Which operators carry a lower bound: the π and unpaired electrons of the radical B=C1[CH]N1

The radical C₂H₃BN (SMILES B=C1[CH]N1, with its heavy atoms numbered from the left). Bond lengths in Å: B–C2 1.38. We keep 3 electrons in 3 localized ROHF/6-31G* orbitals of the doublet, and freeze the other 24. Filled in the mean field: 1 = π(B–C2). Half filled: 2 = sp(C3). Empty: 3 = π*(B–C2).

Let a_p and b_p remove an up and a down electron from orbital p, and E_pq = a_p†a_q + b_p†b_q. Then H = Σ h_pq E_pq + ½ Σ (pq|rs) (E_pq E_rs − δ_qr E_ps) is defined by these rounded integrals, with h_pq = h_qp and (pq|rs) = (qp|rs) = (rs|pq). Any others are set to zero. That can drop small repulsion integrals, apart from their mean field, which we add to h. With that and the rounding, this H is only a model of the active space. Energies are in millihartree.
h11 = −1058, h22 = −863, h33 = −688, h12 = 38, h13 = 108, h23 = −5
(11|11) = 430, (11|22) = 272, (11|33) = 423, (22|22) = 511, (22|33) = 264, (33|33) = 444
(12|12) = 26, (13|13) = 112, (23|23) = 23
(11|12) = 25, (11|13) = −58, (11|23) = 10, (22|12) = −63, (22|13) = −40, (22|23) = −63, (33|12) = 29, (33|13) = −40, (33|23) = 17
(12|13) = 15, (12|23) = 20, (13|23) = 23

E₀ is the lowest energy of this finite-basis H for 3 electrons with total spin 1/2. ⟨H⟩ is linear in the moments γ_pq = ⟨E_pq⟩ and Γ(pq|rs) = ⟨E_pq E_rs⟩ − δ_qr γ_ps, the spin-free one- and two-electron reduced density matrices (RDMs). As H is real, we can take the state to be real, with γ_pq = γ_qp and Γ(pq|rs) = Γ(rs|pq) = Γ(qp|sr). Minimizing ⟨H⟩ over all values of the moments that meet a chosen set of necessary conditions is a semidefinite program, and gives a lower bound (the variational 2-RDM method, or bootstrap).

Our operators are the excitations E_pq, the triplet excitations M_pq = √6 b_p†a_q, the singlet pairs S_pq = b_q a_p + b_p a_q, the triplet pairs T_pq = √6 a_q a_p, the hole pairs S† and T†, and c_p = √2 a_p and c†. The square roots only clear fractions. Averaging a state over all directions of its spin leaves γ and Γ unchanged, so we always do so, for trial states too. Then γ and Γ determine the averages of our operators' products. Normal ordering gives
⟨M_pq†M_rs⟩ = 3δ_pr γ_qs − Γ(qp|rs) − 2Γ(qs|rp)
⟨S_pq†S_rs⟩ = Γ(pr|qs) + Γ(ps|qr)
For holes, add 2δ_pq w_rs + 2δ_rs w_pq − δ_ps w_rq − δ_rq w_ps to each Γ(pq|rs), where w = δ − γ.

The N-representability conditions that we impose are:
- Sum rules, two for the number of electrons and one for the total spin: R = Σ γ_pp − 3, R_pq = Σ_r Γ(pq|rr) − 2γ_pq and V = Σ Γ(pq|qp) are zero.
- Box bounds: 0 ≤ γ_pp ≤ 2, 0 ≤ Γ(pp|qq) ≤ 4, and any other γ is within ±1 and Γ within ±2.
- ⟨A†A⟩ ≥ 0 for each single operator A above.
- The square O†O has ⟨O†O⟩ ≥ 0 for every real combination O of the operators in a chosen basis, so that their moment matrix ⟨A†B⟩ is positive semidefinite. It has a block for each type of operator, and the constant 1 counts as type E. Complete blocks give the P (S, T), Q (S†, T†) and G (E, M) conditions.

This H is small enough to diagonalize, so we do that first. To make a trial state, we take the main kets of the exact lowest state, and optimize and round their amplitudes. This trial state, which we don't normalize, gives an upper bound. In its kets, pq creates the singlet pair a_p†b_q† + a_q†b_p†, pp creates a_p†b_p†, and a lone p creates a_p†.
ψ = 100|11 2⟩ − 16|33 2⟩ − 7|12 3⟩ + 4|33 1⟩ − 3|13 2⟩ + 3|22 3⟩
Its energy is U ≈ −2051.974, and its correlation energy, counted from its first ket, is 21. The orbitals hold 1.94, 1.00 and 0.06 electrons. By the gap we mean U minus the lower bound, and by a gain or loss a rise or fall of the lower bound. We also use E₀ to judge our progress and decide when to stop.

We start with all 43 operators in the basis. The bound is then −2052.772, and the gap is 0.798. Adding the T1 and T2 conditions as well, ⟨O†O + OO†⟩ ≥ 0 for every cubic O, would leave 0.192. The question is which of our operators the bound needs, if we let the gap grow to a limit of about 4.5. Choices are made before rounding, and ties or very near ties are broken arbitrarily. Gains, losses and computed bounds follow from the rounded gaps, so a very small gain or loss shows as zero. Moments, matrix entries, weights and other diagnostics are each rounded from unrounded values, so they can disagree in the last digits, or show as zero when small. Numbers are computed in floating point unless they are called proved. Proved bounds are rounded outwards, and the windows between them come from the printed numbers, as do percentages. By the minimizer we mean the optimal moments, taken near their analytic centre if they aren't unique.

Leaving aside the smallest blocks:
block | operators | gap without it | gap with no other block
E | 10 | 0.799 | 19.00
M | 9 | 3.28 | 54.9
S | 6 | 1.760 | 215.3
S† | 6 | 2.427 | 233.6
T | 3 | 0.798 | 1787
T† | 3 | 0.798 | 1553

The dual solution is a certificate: it writes ⟨H⟩ as the bound plus nonnegative terms, such as weighted squares. A term's slack is its value in ψ, so the slacks add up to the gap and show where the bound, or ψ, falls short. In a tight certificate, an operator's square can therefore have a large weight only if the operator nearly annihilates ψ. A certificate's split into squares isn't unique, so squares that we quote in different places can come from different splits.

These are some of the certificate's main squares:
weight | operator | slack
153 | S13 + 0.19 S23 + 0.09 S33 + 0.06 S22 + … | 0.08
100 | M13 − 0.16 M31 + 0.1 M33 − 0.09 M22 + … | 0.33
73 | S13† + 0.21 S12† + 0.04 S11† + … | 0.02
55 | S22† − 0.62 S12† + 0.1 S11† − 0.03 S23† + … | 0.06
47 | S22 − 0.58 S23 + 0.08 S33 − 0.03 S12 + … | 0.07
21 | E33 + E11 + 0.39 E12 − 2 + … | 0.03
13 | S33 + 0.66 S23 + 0.17 S11 + 0.17 S12 | 0.10
8.1 | S11† + 0.8 S12† + 0.18 S33† + 0.17 S23† | 0.10
Since S13 takes an electron from the nearly empty π*(B–C2), it nearly annihilates ψ, and its square averages to only 0.0016 there.
To see why M13 and M31 go together, note that M13|33 2⟩ = −M31|11 2⟩. These kets have amplitudes −16 and 100 in ψ, so they cancel in M13 − 0.16 M31. Its square averages to 0.022 in ψ, against 0.17 for M13 alone.
Since S13† puts an electron into the nearly full π(B–C2), it nearly annihilates ψ, and its square averages to only 0.0010 there.

Losses from leaving out sum rules instead: the R_pp → 0.004; the other R_pq → 0.000; the spin rules → 0.637; all but R → 0.818.

We first remove the whole of blocks E, T, T†, c and c†, which leaves a gap of 0.799. From here we remove one operator at a time. Removing an operator is like adding an infinite ε to its diagonal entry in the moment matrix. As ε grows, the bound falls at the rate Z, the operator's diagonal entry in the certificate's Gram matrix. But Z shrinks as other operators take over, at first over the range r = −Z/(dZ/dε). So Zr is a rough guide to the loss. It is usually too low, and far too low if the others can't take over fully. One extra solve gives Z and r for every operator, from the interior-point solver's Hessian on the central path at a barrier weight of gap/200. The first time, we try every removal by solving again. After that we try the four with the least Zr, five at random, and those that lost least when last tried. We take the one that loses least, and the tables show it with a random sample of the others that we tried.

Next we remove M12, which leaves a gap of 0.806.

With 20 operators left, the gap is 0.806. We try 9 removals, and show 8.
operator | Z | r | Zr | loss
M11 | 0.68 | 0.023 | 0.016 | 0.021
M13 | 98 | 0.54 | 53 | 2.37
M21 | 0.081 | 5.7 | 0.46 | 0.688
M23 | 0.68 | 0.085 | 0.058 | 0.131
S12 | 0.48 | 0.45 | 0.22 | 0.574
S33 | 17 | 0.075 | 1.3 | 3.46
S13† | 67 | 0.0017 | 0.11 | 0.683
S33† | 0.32 | 1.4 | 0.45 | 1.039
We remove M11, which flips the spin in π(B–C2).

With 19 operators left, the gap is 0.827. We try 8 removals, and show 7.
operator | Z | r | Zr | loss
M22 | 0.72 | 7.2 | 5.2 | 2.34
M23 | 0.79 | 0.085 | 0.067 | 0.147
M33 | 2.0 | 0.021 | 0.042 | 0.067
S12 | 0.42 | 0.53 | 0.22 | 0.553
S11† | 10 | 0.16 | 1.6 | 3.59
S23† | 0.46 | 0.55 | 0.25 | 0.632
S33† | 0.30 | 1.6 | 0.48 | 1.033
We remove M33, which flips the spin in π*(B–C2).

With 18 operators left, the gap is 0.894. We try 9 removals, and show 8.
operator | Z | r | Zr | loss
M21 | 0.077 | 5.9 | 0.45 | 0.702
M23 | 0.71 | 0.074 | 0.053 | 0.116
M31 | 2.6 | 13 | 34 | 2.68
S12 | 0.56 | 0.60 | 0.34 | 0.689
S13 | 151 | 0.0015 | 0.23 | 6.61
S33 | 15 | 0.19 | 2.9 | 40.5
S13† | 67 | 0.00066 | 0.044 | 2.74
S23† | 0.43 | 0.54 | 0.23 | 0.575
We remove M23, which moves an electron from π*(B–C2) to sp(C3) and flips its spin.

With 17 operators left, the gap is 1.010. We try 10 removals, and show 8.
operator | Z | r | Zr | loss
M21 | 0.055 | 6.9 | 0.38 | 0.587
M32 | 0.19 | 5.6 | 1.1 | 1.151
S11 | 0.46 | 1.5 | 0.69 | 1.627
S12 | 0.67 | 0.65 | 0.44 | 0.920
S13 | 151 | 0.0019 | 0.29 | 23.65
S11† | 11 | 0.079 | 0.87 | 31.2
S23† | 0.58 | 0.61 | 0.35 | 0.723
S33† | 0.37 | 1.4 | 0.52 | 1.271
We remove M21, which moves an electron from π(B–C2) to sp(C3) and flips its spin.
The new minimizer has Γ(12|13) = −0.07 (−0.03 in ψ; coefficient 30 in ⟨H⟩, counting every term with this moment) and Γ(12|23) = −0.153 (−0.122 in ψ; coefficient 40 in ⟨H⟩). For A = M13, B = M31, C = M22 and D = M21,
⟨A†A⟩ = 3γ33 − 2Γ(11|33) − Γ(13|31) = 0.1751
⟨A†B⟩ = −3Γ(13|13) = 0.930, ⟨B†B⟩ = 3γ11 − 2Γ(11|33) − Γ(13|31) = 5.82
⟨A†C⟩ = −2Γ(12|23) − Γ(13|22) = 0.290, ⟨B†C⟩ = −2Γ(12|23) − Γ(13|22) = 0.29, ⟨C†C⟩ = 3γ22 − 3Γ(22|22) = 2.99
⟨A†D⟩ = −3Γ(12|13) = 0.198, ⟨B†D⟩ = −2Γ(11|23) − Γ(12|31) = −0.07, ⟨C†D⟩ = 3γ12 − 3Γ(12|22) = −0.01, ⟨D†D⟩ = 3γ11 − 2Γ(11|22) − Γ(12|21) = 2.91
So O = A − 0.16B − 0.1C − 0.07D has ⟨O†O⟩ = −0.0075, against 0.014 in ψ.

With 16 operators left, the gap is 1.597. We try 9 removals, and show 7.
operator | Z | r | Zr | loss
M32 | 0.19 | 4.8 | 0.91 | 1.050
S12 | 0.69 | 0.61 | 0.42 | 0.888
S13 | 161 | 0.0017 | 0.27 | 23.43
S22 | 51 | 0.0093 | 0.47 | 43.2
S13† | 43 | 0.00048 | 0.021 | 2.77
S23† | 1.3 | 1.1 | 1.4 | 3.54
S33† | 0.68 | 1.1 | 0.75 | 1.70
We remove S12, which takes a singlet pair from π(B–C2) and sp(C3). That makes M22 matter more: its loss rises from 1.96 to 4.64.
The new minimizer has Γ(12|13) = −0.07 (−0.03 in ψ; coefficient 30 in ⟨H⟩) and Γ(13|23) = −0.062 (−0.039 in ψ; coefficient 46 in ⟨H⟩). For A = S23, B = S33, C = S12 and D = S11,
⟨A†A⟩ = Γ(22|33) + Γ(23|32) = 0.024
⟨A†B⟩ = 2Γ(23|33) = 0.004, ⟨B†B⟩ = 2Γ(33|33) = 0.117
⟨A†C⟩ = Γ(12|23) + Γ(13|22) = −0.161, ⟨B†C⟩ = 2Γ(13|23) = −0.124, ⟨C†C⟩ = Γ(11|22) + Γ(12|21) = 0.98
⟨A†D⟩ = 2Γ(12|13) = −0.14, ⟨B†D⟩ = 2Γ(13|13) = −0.62, ⟨C†D⟩ = 2Γ(11|12) = 0.04, ⟨D†D⟩ = 2Γ(11|11) = 3.87
So O = A + 0.9B + 0.3C + 0.2D has ⟨O†O⟩ = −0.069, against 0.038 in ψ.

With 15 operators left, the gap is 2.485. We try 12 removals, and show 5.
operator | Z | r | Zr | loss
M13 | 91 | 0.62 | 56 | 6.59
S33 | 17 | 0.17 | 2.9 | 45.0
S22† | 66 | 0.058 | 3.8 | 283.7
S23† | 1.7 | 1.2 | 2.0 | 8.41
S33† | 0.66 | 1.3 | 0.86 | 1.89
We remove S33†, which puts a singlet pair into π*(B–C2). That makes M31 matter more: its loss rises from 6.59 to 16.13.
The new minimizer has Γ(12|13) = −0.11 (−0.03 in ψ; coefficient 30 in ⟨H⟩) and Γ(11|11) = 1.905 (1.931 in ψ). For A = S11†, B = S23† and C = S33†,
⟨A†A⟩ = 4 − 4γ11 + 2Γ(11|11) = 0.112
⟨A†B⟩ = 2Γ(12|13) = −0.22, ⟨B†B⟩ = 2 − γ22 − γ33 + Γ(22|33) + Γ(23|32) = 0.97
⟨A†C⟩ = 2Γ(13|13) = −0.66, ⟨B†C⟩ = −2γ23 + 2Γ(23|33) = −0.06, ⟨C†C⟩ = 4 − 4γ33 + 2Γ(33|33) = 3.84
So O = A + 0.2B + 0.2C has ⟨O†O⟩ = −0.052, against 0.025 in ψ.

Every removal that we try now would take the gap past our limit, so we stop. A check of all the removals shows that the cheapest, of M22, would raise it to 12.44. We end with these 14 operators, for which the bound is −2056.35 and the gap is 4.38:
Block M: M13, M22, M31, M32
Block S: all but S12
Block S†: all but S33†

Losses don't add. Two operators that can stand in for each other lose more together than the sum, and two that need each other lose less. We try a random 40 of the 71 pairs that share an orbital or a block. These are the three that lose most relative to the sum, the two that lose least, and three more at random:
A | B | without A | without B | without both
M13 | M32 | 101.6 | 90.3 | 101.6
M13 | S11 | 101.6 | 10.03 | 315
M22 | S23† | 8.06 | 11.71 | 86.9
M31 | S11 | 16.13 | 10.03 | 207.3
M31 | S13† | 16.13 | 84.8 | 90.7
M32 | S13† | 90.3 | 84.8 | 167.3
S22 | S23 | 156.2 | 197.6 | 244.7
S22 | S22† | 156.2 | 288.3 | 562

For comparison, a greedy search upwards from an empty basis picks these, with the gap after each: S12†, S22† and S23† → 947; S11†, S13† and S33† → 233.6; S22 and S23 → 152.1; S13 and S33 → 17.65; S11 → 9.08; S12 → 3.57; M23 and M33 → 3.42.

For a proof in whole numbers, we take the conditions that we chose, and leave out operators or split blocks wherever that loses little. We then search for whole numbers near their sum-of-squares certificate for 20⟨H⟩, by lattice reduction and simulated annealing, having found nothing good enough for 2⟨H⟩, 4⟨H⟩ or 10⟨H⟩. Each Gram matrix Z below is given by its lower triangle. It is positive semidefinite, since in Gaussian elimination every pivot is positive, and so Σ Z_AB ⟨A†B⟩ ≥ 0.

M13: 1919
M31: −324 55
M22: −173 29 16
M32: −153 26 14 13
Pivots: 1919, 0.30, 0.26, 0.29

S13: 2258
S22: 25 853
S23: 408 −559 711
S33: 128 115 220 350
S11: 28 −17 80 74 18
Pivots: 2258, 853, 265, 48, 0.20

S13†: 2224
S22†: 175 1407
S12†: 300 −703 788
S11†: −80 147 177 219
S23†: 78 0 112 70 30
Pivots: 2224, 1393, 369, 4.8, 0.12

Sum rules: −9517 R + 3960 R11 + 292 R12 − 2112 R13 + 692 R22 − 200 R23 + 3873 R33 − 134 V
Subtract the averages of all these from 20⟨H⟩. For example, these coefficients of 20⟨H⟩ split as follows:
γ12: 1520 = 156 (M) + 1948 (S†) − 584 (sum rules)
γ13: 4320 = 96 (S†) + 4224 (sum rules)
Γ(11|13): −2320 = 112 (S) − 320 (S†) − 2112 (sum rules)
Γ(12|13): 600 = 320 (S) + 280 (S†)
Γ(12|21): 520 = 788 (S†) − 268 (sum rules)
Γ(12|23): 800 = 576 (M) + 224 (S†)
Γ(12|33): 1160 = −104 (M) + 816 (S) + 156 (S†) + 292 (sum rules)
Γ(13|13): 2240 = 1944 (M) + 296 (S)
Γ(13|23): 920 = 918 (M) + 2 (remainder)
Γ(13|31): 2240 = −1974 (M) + 2258 (S) + 2224 (S†) − 268 (sum rules)
The remainder is −41139 + 93Γ(11|33) + 2Γ(13|23) + 80Γ(22|22) + Γ(33|33), which by the box bounds is at least −41143.
So E₀ ≥ −41143/20. The computed bound was −2056.35, so this shorter proof gives up 0.80.

With the trial state, we have proved −2057.15 ≤ E₀ ≤ −2051.97, a window of 5.18, or 25% of ψ's correlation energy. Our earlier diagonalization gave E₀ ≈ −2052.17, so the lower bound is off by 4.98 and the upper by 0.20.